O(2) quantum rotors on the hexagonal close-packed lattice

Each site of the infinite hexagonal close-packed lattice has a unit vector n with 2 components, whose squared angular momentum L² has levels l². A site has 6 in-plane bonds and 6 interlayer bonds.
H = ½ Σ L_i² − 0.02 Σ_in-plane n_i·n_j − 0.06 Σ_interlayer n_i·n_j.
Bound the ground-state energy per site, e.

Bounds are rounded outwards (lower ones down, upper ones up). Gaps come from the printed bounds.

Write the coupling as −0.24n·γn, where the matrix γ has 1/24 on in-plane bonds and 1/8 on interlayer bonds. Then −1 ≤ γ ≤ 1, and dropping L² gives e ≥ −0.24. Next give each bond the share |γ_ij| of its ends' kinetic energy. Its ground state is rotation invariant, and there it is |γ_ij| times the pendulum L² − 0.48 cos θ, with cos θ = n_i·n_j, which is tridiagonal on the zonal harmonics C_l, since cos θ C_l = ½(C_(l+1) + C_|l−1|). Its off-diagonal entries are negative, so putting any positive numbers in place of the C_l bounds it by the least ratio of a row's value to its C_l. Successive ratios C_l/C_(l−1) = 0.22, 0.0586, 0.0271, 1, 1, … give at least −0.1056. The shares add up to ½ per site, so e ≥ −0.053.

Completing a square gives L_i² ≥ div F_i − F_i² for any tangent field F_i. For a matrix B = b(γ), let F_i be the part of (Bn)_i tangent to the sphere, and s = n_i·(Bn)_i. Then L_i² ≥ B_ii − s + s² − (Bn)_i², and s² − s ≥ −1/4. What is left of H is a quadratic form in unit vectors, which its extreme eigenvalue bounds, so
e ≥ ½ tr b − 1/8 − ½ max(b² + 0.48γ),
with the trace taken per site and the maximum over −1 ≤ γ ≤ 1. Closed walks, with steps u = 1/24 and v = 1/8, give tr γ² = 6u² + 6v² = 5/48, tr γ³ = 12u³ + 36uv² = 7/288, tr γ⁴ = 90u⁴ + 360u²v² + 90v⁴ = 295/9216, tr γ⁵ = 360u⁵ + 2520u³v² + 1440uv⁴ = 485/27648 and tr γ⁶ = 2040u⁶ + 18900u⁴v² + 19440u²v⁴ + 1860v⁶ = 505/31104, while tr γ = 0.
b = 0.682 − 0.352γ has tr b = 0.682 and b² + 0.48γ = 0.465124 − 0.000128γ + 0.123904γ² ≤ 0.5892, so e ≥ −0.079.
b = 0.702 − 0.369γ − 0.211γ² has tr b ≈ 0.68002 and b² + 0.48γ = 0.492804 − 0.038076γ − 0.160083γ² + 0.155718γ³ + 0.044521γ⁴ ≤ 0.4949, so e ≥ −0.033.
b = 0.699 − 0.347γ − 0.161γ² − 0.098γ³ has tr b ≈ 0.67985 and b² + 0.48γ = 0.488601 − 0.005106γ − 0.104669γ² − 0.02527γ³ + 0.093933γ⁴ + 0.031556γ⁵ + 0.009604γ⁶ ≤ 0.4887, so e ≥ −0.030.
The spherical model's b = √(0.48 − 0.48γ) has tr b ≥ 0.6807 by Gauss quadrature, so e ≥ −0.025, which is the spin-wave energy less 1/8.

From above, independent rotors with |ψ|² = exp(κ cos θ) have ⟨cos θ⟩ = m(κ) = I₁(κ)/I₀(κ) and energy (1/8)κm − 0.24m². No κ that was tried goes below 0. Let h = 0.48γn. The Jastrow state |ψ|² = exp(½β Σ n·h) has, by parts, the energy ((1/8)β − ½)⟨n·h⟩. Take β = 1.8. Given the neighbours, n·h has the mean |h|m(β|h|). As m(x)/x falls, |h| ≤ 0.48, and ⟨h²⟩ ≥ 0.024 by Griffiths' inequality, ⟨n·h⟩ ≥ 0.05m(0.864) ≥ 0.01980, and e ≤ −0.005. If |ψ|² is the distribution of the directions of correlated Gaussian vectors, the bound is only −0.004.

The table collects the lower bounds, by the degree of b. Gaps to −0.005 are relative to the best trial state's |e|, 0.005.
method | e ≥ | gap | seconds
single bonds | −0.053 | 960% | –
degree 1 | −0.079 | 1480% | 0.005
degree 2 | −0.033 | 560% | 0.008
degree 3 | −0.030 | 500% | 0.01
degree 5 | −0.026 | 420% | 0.02
degree 8 | −0.025 | 400% | 0.07
square root | −0.025 | 400% | 0.2
So −0.025 ≤ e ≤ −0.005. Second-order perturbation theory gives −(3 × 0.0004 + 3 × 0.0036)/2 ≈ −0.006, which isn't excluded. Spin waves give −0.24 + 1/2 × 0.681 ≈ 0.10, above a trial state.

With N components, the coupling scaled as N(N − 1), and the better lower bound's gap relative to the size of the upper bound:
N | factor | e ≥ (bonds) | e ≥ (square root) | e ≤ | state | gap
3 | 3 | −0.1556 | −0.0410 | −0.0160 | Jastrow | 156%
5 | 10 | −0.510 | −0.095 | −0.056 | Gaussian | 70%
9 | 36 | −1.815 | −0.294 | −0.223 | Gaussian | 32%
16 | 120 | −5.993 | −0.914 | −0.785 | Gaussian | 16%
32 | 496 | −24.591 | −3.621 | −3.362 | Gaussian | 7.7%